NH₃⁹⁺ as a rhombus, lowest π state: a lower bound from the local energy, built term by term

An electron moves around these fixed nuclei, with positions (x, y, z) in bohr:
  1: charge 7 at (0.006, 0, 0)
  2: charge 1 at (−1.038, 0, 0)
  3: charge 1 at (−0.516, 0.3, 0)
  4: charge 1 at (−0.516, −0.3, 0)
E is the lowest level that is odd in z. In atomic units, without the constant repulsion between the nuclei, H = −∇²/2 + V, where V is the sum over the nuclei of −(charge)/(distance from the nucleus). The lowest such state is χ = z times a positive function, as it has no nodes beyond those that its symmetry forces. Since ∇²χ = 0, ∇²(χf) = χΔf, where Δf = ∇²f + 2∇χ·∇f/χ.
A variational calculation with many Gaussians gives E ≈ −9.619 (computed). The task is to prove a lower bound without a basis set.

Terms that are alike share a coefficient, and are written as sums:
  Σ is over all the nuclei
  Σ_A is over nucleus 1
  Σ_B is over nucleus 2
  Σ_C is over nuclei 3 and 4
  Σ_K is over the pairs (1, 3) and (1, 4), 0.60 apart
  Σ_L is over the pairs (2, 3) and (2, 4), 0.60 apart
  Σ_M is over the pair (3, 4), 0.60 apart
  Σ_T is over the triple (1, 3, 4)
  Σ_U is over the triple (2, 3, 4)
Inside a sum, a, b and d are the electron's distances from the first, second and third nucleus. So |∇a| = 1 and Δa = 4/a, and c = ∇a·∇b is the cosine of the angle between the directions to the two nuclei. Also r² = x² + y² + z².

The local energy of φ = χ exp(−S) is
  W = Hφ/φ = V + ΔS/2 − |∇S|²/2.
For any state ψ of this symmetry, integration by parts gives ⟨ψ|H − W|ψ⟩ = ∫|∇ψ − ψ∇φ/φ|²/2 ≥ 0, so E ≥ inf W (Barta's inequality). Here S must be finite inside the region. It may have cusps, but no kink across a surface, which would add a delta function to W. W is concave in the coefficients of S, so optimizing them is a convex problem with one constraint for each configuration, and only a few constraints are active. Adding a multiple of f to S changes W at the rate Δf/2 − ∇S·∇f. It can raise the best bound by at most its coefficient times the sum of these rates, weighted by the active constraints' Lagrange multipliers. Limits are for ε → 0⁺. Where W diverges, the constraint is that its leading coefficient is not negative, and the rates are those of that coefficient. The rates use the printed coefficients. Multipliers and optimized values are only computed. The multipliers add up to 1, apart from those where W diverges, and negligible ones are left out. “Proved” means that W ≥ the bound was verified for all configurations by interval arithmetic on boxes, with 1/r as a coordinate far away, and with each pole bounded through its coefficient. Proved bounds are rounded down, and the gaps and their percentages come from the bounds and E as printed.

Start with S = α Σ_A(a) + β Σ_B(a) + γ Σ_C(a), a product of orbitals on all the nuclei. W's poles at the nuclei must not be negative, so α ≥ 7/2, β ≥ 1/2 and γ ≥ 1/2. But far away all the ∇a are parallel, so |∇S|² tends to at least 25, and the best bound is only −25/2. S needs each cusp only near its own nucleus.

Each new term comes from a scan of simple ones, with additive constants sized from the variational calculation. Every candidate in turn is added, with all the coefficients roughly optimized, and one is picked by how close its bound comes to the computed E, with a penalty for a long formula. The other candidates shown are sampled afterwards, favouring those that gain, but leaving out any that beat it or nearly tie. Pairs of the candidates shown are tried too, though some may be skipped. A pair is kept only if it looks clearly better than those tried that include the term picked and have no tiny coefficient. The search also tries dropping a term that it added earlier, or changing any additive constant in it. These tries are reported only when they are adopted.

Round 1. About 300 candidates are tried for a term δf, including these:
  f = 1/Σ(a), for which, with m for the sum, ∇m = Σ((1)∇a), Δm = Σ(4/a) and Δf = 2|∇m|²/m³ − Δm/m².
  f = z²/(0.1 + r²)², Δf = 6/(0.1 + r²)² − 36z²/(0.1 + r²)³ + 24r²z²/(0.1 + r²)⁴.
  f = ln(5 Σ_A(exp(−2a)) + Σ_B(exp(−2a)) + Σ_C(exp(−2a))).
  f = Σ_T(abd/(a + b + d)³).
  f = Σ_L(a/(0.2 + b)), Δf = Σ_L(4/(a(0.2 + b)) − 4a/(b(0.2 + b)²) − 2c/(0.2 + b)² + 2a/(0.2 + b)³).
With all the coefficients optimized again:
  f | best δ | bound
  1/Σ(a) | −1.4 | −11.60
  z²/(0.1 + r²)² | no gain (meaning under about 1% of what is left to gain)
  ln(5 Σ_A(exp(−2a)) + Σ_B(exp(−2a)) + Σ_C(exp(−2a))) | −0.65 | −9.75
  Σ_T(abd/(a + b + d)³) | 4.0 | −10.48
  Σ_L(a/(0.2 + b)) | −0.056 | −11.11
Keep ln(5 Σ_A(exp(−2a)) + Σ_B(exp(−2a)) + Σ_C(exp(−2a))), so that S = α Σ_A(a) + β Σ_B(a) + γ Σ_C(a) + δ ln(5 Σ_A(exp(−2a)) + Σ_B(exp(−2a)) + Σ_C(exp(−2a))).
With δ = −0.65, γ = 0.1, β = 0.16 and α = 2.5, E ≥ −9.752 is proved, which leaves a gap of 0.13 to the computed E.
At the optimum, the active constraints are:
  (1) (−0.26, 0.11, 0.53), 0.60 from nucleus 1: multiplier 0.66
  (2) (0.39, 0, 0), 0.38 from nucleus 1: multiplier 0.24
  (3) (−0.01, 0.54, 0), 0.54 from nucleus 1: multiplier 0.09
  (4) (−0.64, 0.32, 0), 0.13 from nucleus 3: multiplier 0.01

Round 2. About 270 candidates are tried for a term ηf, including these:
  f = Σ_K(a/(2 + b)), Δf = Σ_K(4/(a(2 + b)) − 4a/(b(2 + b)²) − 2c/(2 + b)² + 2a/(2 + b)³).
  f = Σ_M(1/(a² + b²)), Δf = Σ_M(−20/(a² + b²)² + 8a²/(a² + b²)³ + 8b²/(a² + b²)³ + 16abc/(a² + b²)³).
  f = Σ_M((a − b)⁴), Δf = Σ_M(16(a − b)³/a − 16(a − b)³/b + 24(1 − c)(a − b)²).
  f = Σ_K(ab/(2 + a + b)), Δf = Σ_K(4a/(b(2 + a + b)) + 4b/(a(2 + a + b)) + 2c/(2 + a + b) − 2a(3 + c)/(2 + a + b)² − 2b(3 + c)/(2 + a + b)² + 4ab(1 + c)/(2 + a + b)³).
  f = Σ_B(ln(0.2 + a)), Δf = Σ_B(4/(a(0.2 + a)) − 1/(0.2 + a)²).
With all the coefficients optimized again:
  f | rates at (1), (2), (3), (4) | weighted sum | best η | bound
  Σ_K(a/(2 + b)) | −0.48, 0.70, −0.24, −2.9 | −0.20 | −0.40 | −9.675
  Σ_M(1/(a² + b²)) | 3.8, 3.7, 3.7, −8.9 | 3.6 | 0.00061 | −9.744
  Σ_M((a − b)⁴) | 0.044, 0, −0.54, −4.2 | −0.062 | no gain
  Σ_K(ab/(2 + a + b)) | 0.063, 0.41, 0.055, 3.2 | 0.18 | 0.45 | −9.666
  Σ_B(ln(0.2 + a)) | 0.45, −1.9, −0.61, 6.2 | −0.15 | −0.058 | −9.742
Keep Σ_K(ab/(2 + a + b)), so that S = α Σ_A(a) + β Σ_B(a) + γ Σ_C(a) + δ ln(5 Σ_A(exp(−2a)) + Σ_B(exp(−2a)) + Σ_C(exp(−2a))) + η Σ_K(ab/(2 + a + b)).
With η = 0.45, δ = −0.52, γ = 0.1, β = 0.123 and α = 2.467, E ≥ −9.667 is proved, which leaves a gap of 0.048.
At the optimum, the active constraints are:
  (1) (−0.15, 0, 0.46), 0.49 from nucleus 1: multiplier 0.49
  (2) (0.11, 0.45, 0), 0.46 from nucleus 1: multiplier 0.37
  (3) (−1.6, 0, 0), 0.56 from nucleus 2: multiplier 0.14

Round 3. About 260 candidates are tried for a term ζf, including these:
  f = x²/√(1 + r²), Δf = −9x²/((1 + r²)√(1 + r²)) + 3r²x²/((1 + r²)²√(1 + r²)) + 2/√(1 + r²).
  f = ln(Σ(1/(1 + a)⁴)), for which, with m for the sum, ∇m = Σ((−4/(1 + a)⁵)∇a), Δm = Σ(20/(1 + a)⁶ − 16/(a(1 + a)⁵)) and Δf = Δm/m − |∇m|²/m².
  f = Σ_L(a/(a + b)), Δf = Σ_L(4/(a(a + b)) − 2(3 + c)/(a + b)² − 4a/(b(a + b)²) + 4a(1 + c)/(a + b)³).
  f = Σ_L((a − b)⁴), Δf = Σ_L(16(a − b)³/a − 16(a − b)³/b + 24(1 − c)(a − b)²).
  f = Σ_K((a − b)⁴), Δf = Σ_K(16(a − b)³/a − 16(a − b)³/b + 24(1 − c)(a − b)²).
With all the coefficients optimized again:
  f | rates at (1), (2), (3) | weighted sum | best ζ | bound
  x²/√(1 + r²) | 0.69, 0.62, −5.3 | −0.17 | −0.014 | −9.665
  ln(Σ(1/(1 + a)⁴)) | 0.18, 0.85, 3.5 | 0.89 | 0.040 | −9.639
  Σ_L(a/(a + b)) | 0.089, −0.070, −0.062 | 0.0090 | no gain
  Σ_L((a − b)⁴) | 0.54, −1.4, −2.0 | −0.53 | −0.0039 | −9.665
  Σ_K((a − b)⁴) | 0.39, −0.56, −0.41 | −0.074 | no gain
Keep ln(Σ(1/(1 + a)⁴)), so that S = α Σ_A(a) + β Σ_B(a) + γ Σ_C(a) + δ ln(5 Σ_A(exp(−2a)) + Σ_B(exp(−2a)) + Σ_C(exp(−2a))) + η Σ_K(ab/(2 + a + b)) + ζ ln(Σ(1/(1 + a)⁴)).
With ζ = 0.04, η = 0.45, δ = −0.6, γ = 0.12, β = 0.1007 and α = 2.3794, E ≥ −9.6392 is proved, which leaves a gap of 0.020.
At the optimum, the active constraints are:
  (1) (−0.26, 0, 0.48), 0.55 from nucleus 1: multiplier 0.57
  (2) (−2.3, 0, 0), 1.3 from nucleus 2: multiplier 0.17
  (3) (0.3, 0, 0), 0.29 from nucleus 1: multiplier 0.16
  (4) (−0.13, 0.4, 0), 0.40 from nucleus 3: multiplier 0.1

Round 4. About 260 candidates are tried for a term κf, including these:
  f = Σ_U(ln(a² + b² + d²)).
  f = Σ_K(ln(0.3 + (a − b)²)), Δf = Σ_K(8(a − b)/(a(0.3 + (a − b)²)) − 8(a − b)/(b(0.3 + (a − b)²)) + 4(1 − c)/(0.3 + (a − b)²) + 8(a − b)²(c − 1)/(0.3 + (a − b)²)²).
  f = Σ_M(ln(0.1 + (a − b)²)), Δf = Σ_M(8(a − b)/(a(0.1 + (a − b)²)) − 8(a − b)/(b(0.1 + (a − b)²)) + 4(1 − c)/(0.1 + (a − b)²) + 8(a − b)²(c − 1)/(0.1 + (a − b)²)²).
  f = Σ_T(1/(a + b + d)).
  f = ln(Σ_A(exp(−4a)) + 0.03 Σ_B(exp(−4a)) + Σ_C(exp(−4a))).
  f = Σ_M(ln(a + b)), Δf = Σ_M(4/(a(a + b)) + 4/(b(a + b)) − 2(1 + c)/(a + b)²).
With all the coefficients optimized again:
  f | rates at (1), (2), (3), (4) | weighted sum | best κ | bound
  Σ_U(ln(a² + b² + d²)) | 2.2, −3.9, −4.4, 2.0 | 0.087 | no gain
  Σ_K(ln(0.3 + (a − b)²)) | 7.6, −1.1, −16, 4.5 | 2.0 | 0.0044 | −9.6323
  Σ_M(ln(0.1 + (a − b)²)) | 9.3, 1.1, 4.8, −16 | 4.7 | 0.00034 | −9.6376
  Σ_T(1/(a + b + d)) | 0.38, 0.31, 1.1, −0.79 | 0.37 | 0.0060 | −9.6365
  ln(Σ_A(exp(−4a)) + 0.03 Σ_B(exp(−4a)) + Σ_C(exp(−4a))) | 0.125, 12.4, −7.92, −6.81 | 0.23 | 0.0084 | −9.6365
  Σ_M(ln(a + b)) | 0.695, −1.85, −2.33, 2.42 | −0.049 | no gain
Keep Σ_K(ln(0.3 + (a − b)²)), so that S = α Σ_A(a) + β Σ_B(a) + γ Σ_C(a) + δ ln(5 Σ_A(exp(−2a)) + Σ_B(exp(−2a)) + Σ_C(exp(−2a))) + η Σ_K(ab/(2 + a + b)) + ζ ln(Σ(1/(1 + a)⁴)) + κ Σ_K(ln(0.3 + (a − b)²)).
With κ = 0.004, ζ = 0.036, η = 0.476, δ = −0.62, γ = 0.109, β = 0.0945 and α = 2.338, E ≥ −9.6329 is proved, which leaves a gap of 0.014.

In all, S = 2.338 Σ_A(a) + 0.0945 Σ_B(a) + 0.109 Σ_C(a) − 0.62 ln(5 Σ_A(exp(−2a)) + Σ_B(exp(−2a)) + Σ_C(exp(−2a))) + 0.476 Σ_K(ab/(2 + a + b)) + 0.036 ln(Σ(1/(1 + a)⁴)) + 0.004 Σ_K(ln(0.3 + (a − b)²))
gives E ≥ −9.6329. The gap is 0.14% of the binding energy, −E.